A bulk donor with Rashba coupling

In effective atomic units, H = ½p² + 0.6(σ_xp_y − σ_yp_x) − 1/r, with Pauli matrices σ. Enclose E, the lowest level with J_z = L_z + σ_z/2 = 5/2 and odd parity in z, in the 3D continuum.

Bounds are rounded outwards (lower ones down, upper ones up), and each ε up to which W ≥ 0 is proved is rounded down. Gaps and percentages come from the printed numbers.

Without the attraction, H₀ has the lowest band ½p² − √((0.6p_y)² + (0.6p_x)²). Its minimum is at |p| = 0.6, where the energy is E₀ = −0.6²/2 = −0.18.

Absorbing the coupling into a matrix gauge field costs at most (0.36 + 0.36)/2, so the diamagnetic inequality in z > 0 gives E ≥ −0.125 − 0.36 = −0.485. Giving 0.145p² to the attraction puts its lowest level in this sector, n = 4, at −0.03125/0.29. Then the band of H₀ − 0.145p² starts at −0.6²/1.42 = −18/71. Together, E ≥ −0.36128. From above, the trial function r³ e^(−λr) with nℓ, m, spin = 4f, 2, ↑ has ⟨H⟩ = 0.5λ² − 0.25λ, and λ = 0.25 gives E ≤ −0.03125.

To prove E ≥ ε, show that H − ε has no negative eigenvalue. For a share t of the kinetic energy, write H − ε = [t(p² + λ²)/2 − 1/r] + W. The bracket is diagonal in the Sturmians, which are Coulomb functions with the common exponent λ and ⟨1/r⟩ = 1. Its entries are tλn − 1, with n = radial nodes + ℓ + 1, so only the first few are negative. If W ≥ 0, then W ≥ WP(PWP)⁻¹PW for any projector P (Aronszajn), and with P on a few Sturmians that leaves a finite matrix. For one function φ, with w = ⟨s, Wφ⟩ on each Sturmian s, the determinant changes sign, so that one negative eigenvalue is lifted, if ⟨φ, Wφ⟩ + Σw²/(tλn − 1) < 0. Sturmians left out of a table have w = 0.

Take t = 0.28, λ = 0.8 and ε = −0.34. Then the band of H₀ − 0.14p² starts at −0.6²/1.44 = −0.25. That is at least ε + tλ²/2 = −0.2504, so W ≥ 0. For the single Sturmian φ with nℓ, m, spin = 4f, 2, ↑,
  Wφ = [2.304/r + 0.02 + 0.6(σ_xp_y − σ_yp_x)]φ.
The table has each operator's element between s and φ at λ = 1. By scaling, w is their sum with the weights 0.02/0.8 = 0.025 and 0.6, plus 2.304 for s = φ.
s (nℓ, m, spin) | overlap | σ_xp_y − σ_yp_x | w | tλn − 1 | w²/(tλn − 1)
4f, 2, ↑ | 4 | 0 | 2.404 | −0.104 | −55.57
5f, 2, ↑ | −√2 | 0 | −0.03536 | 0.12 | 0.010
5g, 3, ↓ | 0 | −2√3 | −2.078 | 0.12 | 35.98
The last column and ⟨φ, Wφ⟩ = 2.404 add up to −17 < 0. That lifts the bracket's only negative entry, so E ≥ −0.34.

Now P takes all Sturmians with n ≤ N. The upper bound is Rayleigh–Ritz's in the same shells, with its own λ, and both are checked in interval arithmetic.
N | functions | λ | t | lower | upper | gap/binding | seconds, given λ
4 | 1 | 0.8 | 0.28 | −0.340 | −0.03 | 3.2 | 0.008
5 | 3 | 0.75 | 0.26 | −0.317 | −0.238 | 0.81 | 0.008
6 | 6 | 0.75 | 0.23 | −0.302 | −0.253 | 0.50 | 0.008
8 | 15 | 0.75 | 0.203 | −0.2832 | −0.2725 | 0.11 | 0.01
10 | 28 | 0.75 | 0.194 | −0.27817 | −0.27635 | 0.019 | 0.01
13 | 55 | 0.75 | 0.19 | −0.277216 | −0.277127 | 9.2e-4 | 0.01
17 | 105 | 0.75 | 0.19 | −0.27716791 | −0.27716668 | 1.3e-5 | 0.02
23 | 210 | 0.75 | 0.19 | −0.2771673077 | −0.2771673063 | 1.4e-8 | 0.04
The binding energy obeys 0.0971673063 ≤ E₀ − E ≤ 0.0971673077, and relative gaps use its lower end. The earlier lower bounds fall short of the best upper one by 214% (diamagnetic inequality), 87% (shared kinetic energy) and 65% (one-function projection).

Perturbation theory from −1/32 adds −1.08 (ℓ = 4) at second order. Its total, −1.111, is below the best lower bound by 858% of the binding energy.

Keeping only the lowest angular momenta, at N = 17 and the same λ, with t searched afresh:
max ℓ | its weight in ψ at N = 23 (uncertified) | lower | upper
3 | 0.3270 | −0.342 | −0.03
4 | 0.3600 | −0.317 | −0.244
5 | 0.1454 | −0.300 | −0.257
6 | 0.1038 | −0.290 | −0.2707
7 | 0.0342 | −0.2829 | −0.2736

At N = 17 and λ = 0.75, a small t leaves more Sturmians with tλn < 1, and a large t makes W ≥ 0 fail sooner:
t | 1/(tλ) | W ≥ 0 is proved up to ε = | lower
0.02 | 66.7 | −0.18930 | none found
0.05 | 26.7 | −0.20354 | none found
0.1 | 13.3 | −0.22813 | −0.2771746
0.19 | 7.02 | −0.27566 | −0.27716791
0.38 | 3.51 | −0.39720 | −0.398

The best Ritz function's moments (uncertified), with the first trial's in brackets, are ⟨1/r⟩ ≈ 0.146 (0.0625), ⟨r⟩ ≈ 7.62 (18.0), ⟨σ_xp_y − σ_yp_x⟩ ≈ −0.681 (0) and ⟨σ_z⟩ ≈ 0.0271 (1.00).

Other levels, bounded the same way:
sector | level | lower | upper | level − E ≥ | ≤
J_z = 1/2, even in z | 1 | −0.796313 | −0.796311 | −0.519146 | −0.519143
J_z = 3/2, even in z | 1 | −0.444278 | −0.444256 | −0.167111 | −0.167088
J_z = 5/2, even in z | 1 | −0.352649 | −0.352648 | −0.075482 | −0.075480

Varying a factor on the coupling:
factor | E₀ | binding at least | at most
0.3 | −0.0162 | 0.053549 | 0.053551
0.7 | −0.0882 | 0.081008 | 0.081009
1 | −0.18 | 0.097167 | 0.097168
1.4 | −0.3528 | 0.114507 | 0.114508